Squares of differential operators for a quartic dispersion

(a) On the line, with p = −i d/dx, let H = p⁴ + 2px²p + 4p² + 2x⁴. Enclose E₀, the infimum of ⟨H⟩.
(b) As in (a), with H = p⁴ + 2px²p + 4p² + 3x⁴.
(c) As in (a), with H = p⁴ + 2px²p + 4p² + 6x⁴.

Bounds are rounded outwards (lower ones down, upper ones up). Gaps and percentages come from the rounded numbers as printed.

(a) H is real, so take ψ real. Products are reduced by parts: ∫fψψ′ = −½∫f′ψ², ∫fψ′ψ″ = −½∫f′ψ′² and ∫fψψ″ = ∫(½f″ψ² − fψ′²).

The squares
  ‖ψ″ − x²ψ + ψ‖² = ⟨p⁴ + 2px²p − 2p² + x⁴ − 2x² − 1⟩
  ‖x²ψ − (2/3)ψ‖² = ⟨x⁴ − (4/3)x² + 4/9⟩
  6‖ψ′ + (13/18)xψ‖² = ⟨6p² + (169/54)x² − 13/3⟩
  (11/54)‖xψ‖² = ⟨(11/54)x²⟩
add up to ⟨H − 44/9⟩, so E₀ ≥ 44/9 > 4.888.

Mixing xψ′ into the squares does better:
  ‖ψ″ + (141/100)x²ψ + (219/100)xψ′ + (83/100)ψ‖² = ⟨p⁴ + (19761/10000)px²p − (77/20)p² + (19881/10000)x⁴ − (69231/10000)x² + 1057/625⟩
  (119/10000)‖x²ψ + (121/119)xψ′ − (103/119)ψ‖² = ⟨(14641/1190000)px²p + (119/10000)x⁴ − (569/10000)x² + 206/10625⟩
  (69/5950)‖xψ′ − (43/69)ψ‖² = ⟨(69/5950)px²p + 344/29325⟩
  (157/20)‖ψ′ + (148/157)xψ‖² = ⟨(157/20)p² + (5476/785)x² − 37/5⟩
  (33/7850)‖xψ‖² = ⟨(33/7850)x²⟩
These add up to ⟨H − 9794/1725⟩, so E₀ ≥ 9794/1725 > 5.677.

The state e^(−x²/2) has ⟨p⁴⟩ = 3/4, ⟨px²p⟩ = 3/4, ⟨p²⟩ = 1/2 and ⟨x⁴⟩ = 3/4, so E₀ ≤ 3/4 + 3/2 + 2 + 3/2 = 23/4 = 5.75.

So 5.677 ≤ E₀ ≤ 5.750, a gap of 1.5% of the height above the least value of H's Weyl symbol (4.72). Numerically (uncertified) E₀ ≈ 5.7240. On the same scale the lower bounds 4.888 and 5.677 miss it by 18% and 1.0%, and the upper by 0.55%.

(b) The squares
  ‖ψ″ − x²ψ + ψ‖² = ⟨p⁴ + 2px²p − 2p² + x⁴ − 2x² − 1⟩
  2‖x²ψ − (3/5)ψ‖² = ⟨2x⁴ − (12/5)x² + 18/25⟩
  6‖ψ′ + (5/6)xψ‖² = ⟨6p² + (25/6)x² − 5⟩
  (7/30)‖xψ‖² = ⟨(7/30)x²⟩
add up to ⟨H − 132/25⟩, so E₀ ≥ 132/25 = 5.28.

Mixing xψ′ into the squares does better:
  ‖ψ″ + (17/10)x²ψ + (23/10)xψ′ + (9/10)ψ‖² = ⟨p⁴ + (189/100)px²p − (41/10)p² + (289/100)x⁴ − (867/100)x² + 107/50⟩
  (11/100)‖x²ψ + (9/11)xψ′ − (3/11)ψ‖² = ⟨(81/1100)px²p + (11/100)x⁴ − (33/100)x² + 9/275⟩
  (2/55)‖xψ′ + (3/2)ψ‖² = ⟨(2/55)px²p + 3/110⟩
  (81/10)‖ψ′ + (85/81)xψ‖² = ⟨(81/10)p² + (1445/162)x² − 17/2⟩
  (13/162)‖xψ‖² = ⟨(13/162)x²⟩
These add up to ⟨H − 63/10⟩, so E₀ ≥ 63/10 = 6.3.

The state e^(−x²/2) has ⟨p⁴⟩ = 3/4, ⟨px²p⟩ = 3/4, ⟨p²⟩ = 1/2 and ⟨x⁴⟩ = 3/4, so E₀ ≤ 3/4 + 3/2 + 2 + 9/4 = 13/2 = 6.5.

So 6.300 ≤ E₀ ≤ 6.500, a gap of 3.7% of the height above the least value of H's Weyl symbol (5.43). Numerically (uncertified) E₀ ≈ 6.4319. On the same scale the lower bounds 5.280 and 6.300 miss it by 21% and 2.4%, and the upper by 1.3%.

(c) The squares
  ‖ψ″ − x²ψ + ψ‖² = ⟨p⁴ + 2px²p − 2p² + x⁴ − 2x² − 1⟩
  5‖x²ψ − (2/5)ψ‖² = ⟨5x⁴ − 4x² + 4/5⟩
  6‖ψ′ + xψ‖² = ⟨6p² + 6x² − 6⟩
add up to ⟨H − 31/5⟩, so E₀ ≥ 31/5 = 6.2.

Mixing xψ′ into the squares does better:
  ‖ψ″ + (61/25)x²ψ + (13/5)xψ′ + (26/25)ψ‖² = ⟨p⁴ + (47/25)px²p − (117/25)p² + (3721/625)x⁴ − (8723/625)x² + 2036/625⟩
  (29/625)‖x²ψ + (35/29)xψ′ − (61/29)ψ‖² = ⟨(49/725)px²p + (29/625)x⁴ − (227/625)x² + 5856/18125⟩
  (38/725)‖xψ′ + (39/38)ψ‖² = ⟨(38/725)px²p + 39/27550⟩
  (217/25)‖ψ′ + (278/217)xψ‖² = ⟨(217/25)p² + (77284/5425)x² − 278/25⟩
  (402/5425)‖xψ‖² = ⟨(402/5425)x²⟩
These add up to ⟨H − 7161/950⟩, so E₀ ≥ 7161/950 > 7.53.

The state e^(−2x²/3) has ⟨p⁴⟩ = 4/3, ⟨px²p⟩ = 3/4, ⟨p²⟩ = 2/3 and ⟨x⁴⟩ = 27/64, so E₀ ≤ 4/3 + 3/2 + 8/3 + 81/32 = 257/32 < 8.04.

So 7.53 ≤ E₀ ≤ 8.04, a gap of 7.3% of the height above the least value of H's Weyl symbol (6.95). Numerically (uncertified) E₀ ≈ 7.949. On the same scale the lower bounds 6.20 and 7.53 miss it by 25% and 6.0%, and the upper by 1.3%.